The order of the low levels of B₃¹³⁺ (line, R = 0.4 bohr)

Two electrons move in the continuum around fixed nuclei: B(1), B(2) and B(3) lie on a line in that order, with spacing R, where R = 0.4. In atomic units Ĥ = h₁ + h₂ + 1/r₁₂, with h = −∇²/2 − 5/r_B(1) − 5/r_B(2) − 5/r_B(3). Energies omit the nuclear repulsion, 2·25/0.4 + 25/0.8 = 156.25. The point group is D∞h, of whose rotations about the z axis only multiples of 45° are used to sort the states. Levels are numbered 1¹Σg⁺, 2¹Σg⁺, … in each sector. How much of their order can be proved?

Bounds are rounded outwards (lower ones down, upper ones up). Gaps come from the printed numbers.

The states of h below −5.4 are counted by the eigenvalues above 1 of its Birman–Schwinger kernel. Expanding that in 1950 Sturmians, with a bound on the rest, shows that eigenvalue number 31 is at most 0.966, so there are only 30: 6×σg + 4×σu + 4×πu + 2×πg + 2×δg + δu + φu. Gaussian orbitals |i⟩ approximate those, and 2×σu + 3×σg + 2×πu + πg + δg more allow for correlation. Bounds on their residuals prove h ≥ Σ eᵢ|i⟩⟨i| − 5.4(1 − P), where P projects on all 43. These are the main ones used below, with their radius about the centre of charge, their mean inverse distance from each kind of centre (which shows where they sit) and their e:

orbital | √⟨r²⟩ | ⟨1/r_B(1)⟩ | ⟨1/r_B(2)⟩ | e
1σg | 0.319 | 2.85 | 5.03 | −38.107
1σu | 0.465 | 3.59 | 2.55 | −29.338
2σg | 0.537 | 2.97 | 3.40 | −20.795
1πu | 0.559 | 1.81 | 2.29 | −18.466
3σg | 0.78 | 1.60 | 1.67 | −14.259
1πg | 0.78 | 1.58 | 1.54 | −12.455
2σu | 1.0 | 1.42 | 1.31 | −11.844
1δg | 0.91 | 1.20 | 1.33 | −10.525
2πu | 1.2 | 1.04 | 1.23 | −9.515
4σg | 1.2 | 1.19 | 1.38 | −9.483

Without repulsion a configuration has its bare energy, the sum of its e. A state with an electron outside P is only known to lie above −38.107 − 5.4 = −43.507, a ceiling on every bound from these orbitals. Bazley's projection restores part of the repulsion: by Cauchy–Schwarz, 1/r₁₂ is at least the operator that is (Q r₁₂ Q)⁻¹ on a set Q of configurations and 0 elsewhere, so that replacement lowers every level. Here Q holds all 1849 products, and the true Ĥ in the same space gives upper bounds (23 s). Each gap is relative to the level's distance below the one-electron ion at −38.104.

level | leading configuration (uncertified) | its bare energy | lower | upper | gap
1¹Σg⁺ | (1σg)² over 99% | −38.107 − 38.107 = −76.214 | −73.236 | −73.045 | 0.55%
1³Σu⁺ | 1σg 1σu over 99% | −38.107 − 29.338 = −67.445 | −65.631 | −65.603 | 0.10%
1¹Σu⁺ | 1σg 1σu over 99% | −38.107 − 29.338 = −67.445 | −64.576 | −64.381 | 0.74%
1³Σg⁺ | 1σg 2σg over 99% | −38.107 − 20.795 = −58.902 | −56.986 | −56.945 | 0.22%
2¹Σg⁺ | (1σu)² 54% | −29.338 − 29.338 = −58.676 | −56.948 | −56.818 | 0.69%
3¹Σg⁺ | 1σg 2σg 53% | −38.107 − 20.795 = −58.902 | −55.661 | −55.376 | 1.7%
1³Πu | 1σg 1πu over 99% | −38.107 − 18.466 = −56.573 | −54.782 | −54.750 | 0.19%
1¹Πu | 1σg 1πu 99% | −38.107 − 18.466 = −56.573 | −54.452 | −54.345 | 0.66%
2³Σg⁺ | 1σg 3σg over 99% | −38.107 − 14.259 = −52.366 | −50.941 | −50.916 | 0.20%
4¹Σg⁺ | 1σg 3σg 99% | −38.107 − 14.259 = −52.366 | −50.826 | −50.761 | 0.51%
1³Πg | 1σg 1πg 99% | −38.107 − 12.455 = −50.562 | −49.149 | −49.110 | 0.35%
1¹Πg | 1σg 1πg 98% | −38.107 − 12.455 = −50.562 | −49.119 | −49.064 | 0.50%
2³Σu⁺ | 1σg 2σu over 99% | −38.107 − 11.844 = −49.951 | −48.788 | −48.764 | 0.23%
2¹Σu⁺ | 1σg 2σu 98% | −38.107 − 11.844 = −49.951 | −48.704 | −48.641 | 0.60%
3³Σu⁺ | 1σu 2σg over 99% | −29.338 − 20.795 = −50.133 | −48.556 | −48.516 | 0.38%
3¹Σu⁺ | 1σu 2σg 97% | −29.338 − 20.795 = −50.133 | −47.498 | −47.259 | 2.6%
1³Δg | 1σg 1δg 99% | −38.107 − 10.525 = −48.632 | −47.414 | −47.376 | 0.41%
1¹Δg | 1σg 1δg 99% | −38.107 − 10.525 = −48.632 | −47.401 | −47.354 | 0.51%
2³Πu | 1σg 2πu 99% | −38.107 − 9.515 = −47.622 | −46.579 | −46.556 | 0.27%
3³Σg⁺ | 1σg 4σg 99% | −38.107 − 9.483 = −47.590 | −46.567 | −46.536 | 0.37%
2¹Πu | 1σg 2πu 98% | −38.107 − 9.515 = −47.622 | −46.499 | −46.445 | 0.65%
5¹Σg⁺ | 1σg 4σg 98% | −38.107 − 9.483 = −47.590 | −46.471 | −46.391 | 0.97%

The same calculation puts every other level at −46.149 or above, so exactly 8·1 + 4·2 + 6·3 + 4·6 = 58 states lie lower, counting each level's spin and spatial degeneracy. The proved order is 1¹Σg⁺ < 1³Σu⁺ < 1¹Σu⁺ < {1³Σg⁺, 2¹Σg⁺} < 3¹Σg⁺ < 1³Πu < 1¹Πu < 2³Σg⁺ < 4¹Σg⁺ < {1³Πg, 1¹Πg} < 2³Σu⁺ < 2¹Σu⁺ < 3³Σu⁺ < {3¹Σu⁺, 1³Δg, 1¹Δg} < {2³Πu, 3³Σg⁺} < {2¹Πu, 5¹Σg⁺}, with overlapping enclosures in braces. Repulsion puts 2¹Σg⁺ below 3¹Σg⁺, although (1σu)² starts 0.226 above 1σg 2σg.

Separate Temple–Lehmann bounds with correlated Gaussians narrow 1¹Σg⁺ to [−73.0526308, −73.0526054], 1³Σu⁺ to [−65.6046668, −65.6046380] and 1¹Σu⁺ to [−64.3892748, −64.3892351].

Where one configuration makes up at least half of both a triplet and a singlet of the same symmetry, the best of these enclosures test Hund's rule. The means are those of the pure configuration in each spin:

configuration | levels | ⟨r₁₂⟩ | ⟨1/r₁₂⟩ | singlet − triplet | lower level
1σg 1σu | 1³Σu⁺, 1¹Σu⁺ | 0.619, 0.414 | 1.86, 3.15 | [1.2153632, 1.2154317] | triplet
1σg 2σg | 1³Σg⁺, 3¹Σg⁺ | 0.586, 0.540 | 1.97, 2.94 | [1.284, 1.610] | triplet
1σg 1πu | 1³Πu, 1¹Πu | 0.632, 0.559 | 1.85, 2.31 | [0.298, 0.437] | triplet
1σg 3σg | 2³Σg⁺, 4¹Σg⁺ | 0.789, 0.781 | 1.47, 1.64 | [0.090, 0.180] | triplet
1σg 1πg | 1³Πg, 1¹Πg | 0.792, 0.785 | 1.49, 1.59 | [−0.009, 0.085] | undecided
1σg 2σu | 2³Σu⁺, 2¹Σu⁺ | 0.986, 0.980 | 1.21, 1.36 | [0.060, 0.147] | triplet
1σu 2σg | 3³Σu⁺, 3¹Σu⁺ | 0.785, 0.473 | 1.62, 2.99 | [1.018, 1.297] | triplet
1σg 1δg | 1³Δg, 1¹Δg | 0.904, 0.902 | 1.28, 1.31 | [−0.025, 0.060] | undecided
1σg 2πu | 2³Πu, 2¹Πu | 1.14, 1.13 | 1.08, 1.21 | [0.057, 0.134] | triplet
1σg 4σg | 3³Σg⁺, 5¹Σg⁺ | 1.16, 1.15 | 1.07, 1.22 | [0.065, 0.176] | triplet